Frustrating spins 1 and 3/2 on a 7-site fragment of the body-centred cubic lattice

Sites 1, 5, 6, 7 have spin s = 3/2; sites 2, 3, 4 have spin s = 1. H = Σ J Sᵢ·Sⱼ over 10 bonds:
J = 3 on 1–3, 1–4, 2–5, 2–6, 3–7, 4–7
J = −1 on 1–5, 1–6
J = x on 5–7, 6–7
As x rises from 0, bound the first point x* at which the ground state's total spin changes.

Bounds are rounded outwards (lower ones down, upper ones up), and the intercepts and slopes of the states' lines are rounded up. Percentages come from the printed bounds.

Write H = A + xB. For x ≤ 0, Lieb–Mattis applies to the sublattices {1,5,6,7} and {2,3,4}, of spins 4×3/2 = 6 and 3×1 = 3, so S = 3. Let E be the lowest energy with S = 3, and F that of the other 9 sectors. Certified diagonalization (<0.1 s) gives, at x = 0:
S | multiplets | energy ≥ | slope ⟨B⟩ ≤
0 | 63 | −30.338 | −3.264
1 | 168 | −32.973 | −4.140
2 | 220 | −36.263 | −1.412
3 | 213 | −39.342 | 3.415
4 | 165 | −33.301 | 3.297
5 | 104 | −24.908 | 3.808
6 | 53 | −15.614 | 3.621
The 3 sectors left out have energy ≥ −4.220.

Split B into solvable pieces, with S(…) summing spins:
  S₇·S(5,6) ≥ −(3/2)×(3 + 1) = −6
So B ≥ −6. By Weyl, F ≥ −36.263 − 6x while E's state at x = 0 gives E ≤ −39.341 + 3.415x, so x* ≥ 3.078/9.415 ≥ 0.326.

E and F are concave, so they lie above their chords and below their states' lines ⟨A⟩ + x⟨B⟩. The spin holds while one of E's lines is under F's chords, and has changed once one of F's lines is under E's chords. A coarse scan first finds the spin changed at x = 1, so start there.
x = 1: E ≥ −36.892 with line −37.707 + 0.816x, and F ≥ −38.328 (S = 2) with line −35.515 − 2.812x.
  −39.341 + 3.415x minus F's chord is −3.078 at 0 and 2.402 at 1, so x* ≥ 1×3.078/5.48 ≥ 0.56.
  −35.515 − 2.812x minus E's chord is 3.827 at 0 and −1.435 at 1, so x* ≤ 1×3.827/5.262 ≤ 0.73.
x = 0.6: E ≥ −37.557 with line −38.974 + 2.363x, and F ≥ −37.331 (S = 2) with line −36.019 − 2.185x.
  [0, 0.6] is safe: at worst, at 0.6, −37.556 < −37.331.
  −38.974 + 2.363x minus F's chord is −0.2252 at 0.6 and 1.717 at 1, so x* ≥ 0.6 + 0.4×0.2252/1.9422 ≥ 0.646.
  −36.019 − 2.185x minus E's chord is 0.227 at 0.6 and −1.312 at 1, so x* ≤ 0.6 + 0.4×0.227/1.539 ≤ 0.659.
x = 0.665: E ≥ −37.4089 with line −38.8523 + 2.1707x, and F ≥ −37.4757 (S = 2) with line −35.9578 − 2.2823x.
  −38.8523 + 2.1707x minus F's chord is −0.21888 at 0.6 and 0.0669155 at 0.665, so x* ≥ 0.6 + 0.065×0.21888/0.2857955 ≥ 0.6497.
  −35.9578 − 2.2823x minus E's chord is 0.22982 at 0.6 and −0.0666295 at 0.665, so x* ≤ 0.6 + 0.065×0.22982/0.2964495 ≤ 0.6504.

So 0.6497 ≤ x* ≤ 0.6504. The width is 0.11% of the lower end, and Weyl's bound reached 50% of that end. To first order in x, S = 2 would cross at (−36.263 + 39.342)/(3.415 + 1.412) ≈ 0.638. Classical spins start to cant near 0.500. Further diagonalization finds a ground state with S = 2 at x = 0.652, 1 and 1.5; S = 1 at x = 2, 3, 5 and 10.